Making a bootstrap see the offset charge of a loop of three Josephson junctions

Superconducting islands 1 and 2 and the ground, 0, are joined by the junctions 1–0, 1–2 (flux phase π) and 2–0 (area 0.5). A junction of the default area, 1, has capacitance C and Josephson energy 3, in units of e²/2C. A further capacitance C joins 1–2. H = 4(n − g)ᵀc⁻¹(n − g) + V, where c is the capacitance matrix in units of C, nⱼ = −i ∂/∂φⱼ counts Cooper pairs, with no cut-off, the offset charges are g = (0.25, 0.25), and
  V = −3 cos φ₁ − 1.5 cos φ₂ + 3 cos(φ₁ − φ₂).
Bound the ground energy E₀.

Bounds, including those on the charging energy, ε and the shift, are rounded outwards (lower ones down, upper ones up). Gaps and percentages come from the printed numbers.

Here c = [3, −2; −2, 2.5], so the charging energy at g = 0 is (20n₁² + 32n₁n₂ + 24n₂²)/7. With the offsets it is (80n₁² + 128n₁n₂ + 96n₂² − 72n₁ − 80n₂ + 19)/28. With uⱼ = exp(iφⱼ), n − g has the same commutators as n, so squares alone can't prove more than the ground energy at g = 0. But charges are integers, which makes each of these products P nonnegative:
  n₁(n₁ − 1), n₂(n₂ − 1), (n₁ + n₂)(n₁ + n₂ − 1), (n₁ − n₂)(n₁ − n₂ − 1)

Subtracting
  1.5(n₁ + n₂)(n₁ + n₂ − 1)
leaves the charging energy (38n₁² + 44n₁n₂ + 54n₂² − 30n₁ − 38n₂ + 19)/28, which is at least 0.375 for all real n. Its offset can only raise the energy, so E₀ ≥ 0.375 + min ε, where ε is the local energy of any exp F under (19n₁² + 22n₁n₂ + 27n₂²)/14 + V. Take
  F = 0.8 cos φ₁ + 0.2 cos φ₂ − 0.7 cos(φ₁ − φ₂)
  ∂₁F = −0.8 sin φ₁ + 0.7 sin(φ₁ − φ₂)
  ∂₂F = −0.2 sin φ₂ − 0.7 sin(φ₁ − φ₂)
  ε = (−625 − 1228 cos φ₁ − 556 cos φ₂ + 304 cos 2φ₁ + 88 cos(φ₁ + φ₂) + 1172 cos(φ₁ − φ₂) + 27 cos 2φ₂ − 224 cos(2φ₁ − φ₂) − 112 cos(φ₁ − 2φ₂) + 294 cos(2φ₁ − 2φ₂))/700
A sum of squares proves ε ≥ −2.86, so E₀ ≥ −2.485. With more harmonics,
  F = 1.05 cos φ₁ + 0.23 cos φ₂ − 0.05 cos 2φ₁ − 0.93 cos(φ₁ − φ₂) + 0.03 cos(2φ₁ − φ₂) − 0.04 cos(2φ₁ − 2φ₂)
  ε = (−435301 − 314796 cos φ₁ − 136404 cos φ₂ + 132785 cos 2φ₁ + 38250 cos(φ₁ + φ₂) + 287748 cos(φ₁ − φ₂) + 13003 cos 2φ₂ − 39900 cos 3φ₁ − 5060 cos(2φ₁ + φ₂) − 109892 cos(2φ₁ − φ₂) − 55008 cos(φ₁ − 2φ₂) + 1900 cos 4φ₁ + 31890 cos(3φ₁ − φ₂) + 131466 cos(2φ₁ − 2φ₂) − 1620 cos(4φ₁ − φ₂) − 31296 cos(3φ₁ − 2φ₂) − 5888 cos(2φ₁ − 3φ₂) + 1811 cos(4φ₁ − 2φ₂) + 35712 cos(3φ₁ − 3φ₂) − 1536 cos(4φ₁ − 3φ₂) + 1536 cos(4φ₁ − 4φ₂))/280000
Now ε ≥ −2.6, so E₀ ≥ −2.225. On the charge states (−1, 1), (0, 0), (0, 1), (1, 0), (2, −1),
  H = [59/28, 1.5, −1.5, 0, 0; 1.5, 19/28, −0.75, −1.5, 0; −1.5, −0.75, 1.25, 1.5, 0; 0, −1.5, 1.5, 27/28, 1.5; 0, 0, 0, 1.5, 115/28],
and the vector (−0.59, 0.84, −0.61, 1, −0.26) gives E₀ ≤ −1.60.

Level L imposes ⟨O†O⟩ ≥ 0 on products of up to L of V's exponentials, or up to L − 1 and one charge, and ⟨O†PO⟩ ≥ 0 on products of up to L − 1. The duals are checked exactly. The gap is the distance to the best upper bound, relative to the shift E₀(g) − E₀(0) ≈ 0.197.

L | free moments | lower bound without P | with P | gap | seconds
1 | 20 | −2.54 | −2.43 | 2.5 | 0.04
2 | 98 | −2.1675 | −1.9707 | 0.18 | 0.5
3 | 248 | −2.1359 | −1.9435 | 0.044 | 10

A trial state with all |nⱼ| ≤ 15 gives E₀ ≤ −1.9348. At g = 0, the last bound without P and a similar trial state put E₀(0) in [−2.1359, −2.1314], so the shift lies in [0.1879, 0.2011]. At level 2 the heaviest term with P is about 1.4 O†PO, with P = (n₁ + n₂)(n₁ + n₂ − 1) and O ≈ 1 − 0.2u₁ − 0.2u₁⁻¹ − 0.1u₁u₂⁻¹ − 0.1u₁⁻¹u₂, rounded to tenths and without any smaller terms.

kept at level 2 (selected cases) | lower bound | part of the full gain
no P | −2.1675 | 0%
only ⟨P⟩ ≥ 0 | −2.1077 | 30.4%
only single islands' P | −2.1517 | 8.0%
only P = n₁(n₁ − 1) | −2.1669 | 0.3%
only P = n₂(n₂ − 1) | −2.1524 | 7.7%
only P = (n₁ + n₂)(n₁ + n₂ − 1) | −1.9873 | 91.6%
everything | −1.9707 | 100%

The last optimum without P has ⟨n⟩ = g, and its least ⟨P⟩ is ⟨(n₁ + n₂)(n₁ + n₂ − 1)⟩ = −0.10, which no integer charge allows.

As the first offset varies, with the products P shifted to follow it:

g₁ | E₀, from level 2 and a trial state
0 | [−2.085, −2.037]
0.2 | [−1.979, −1.941]
0.4 | [−2.011, −1.975]
0.6 | [−2.125, −2.080]
0.8 | [−2.153, −2.110]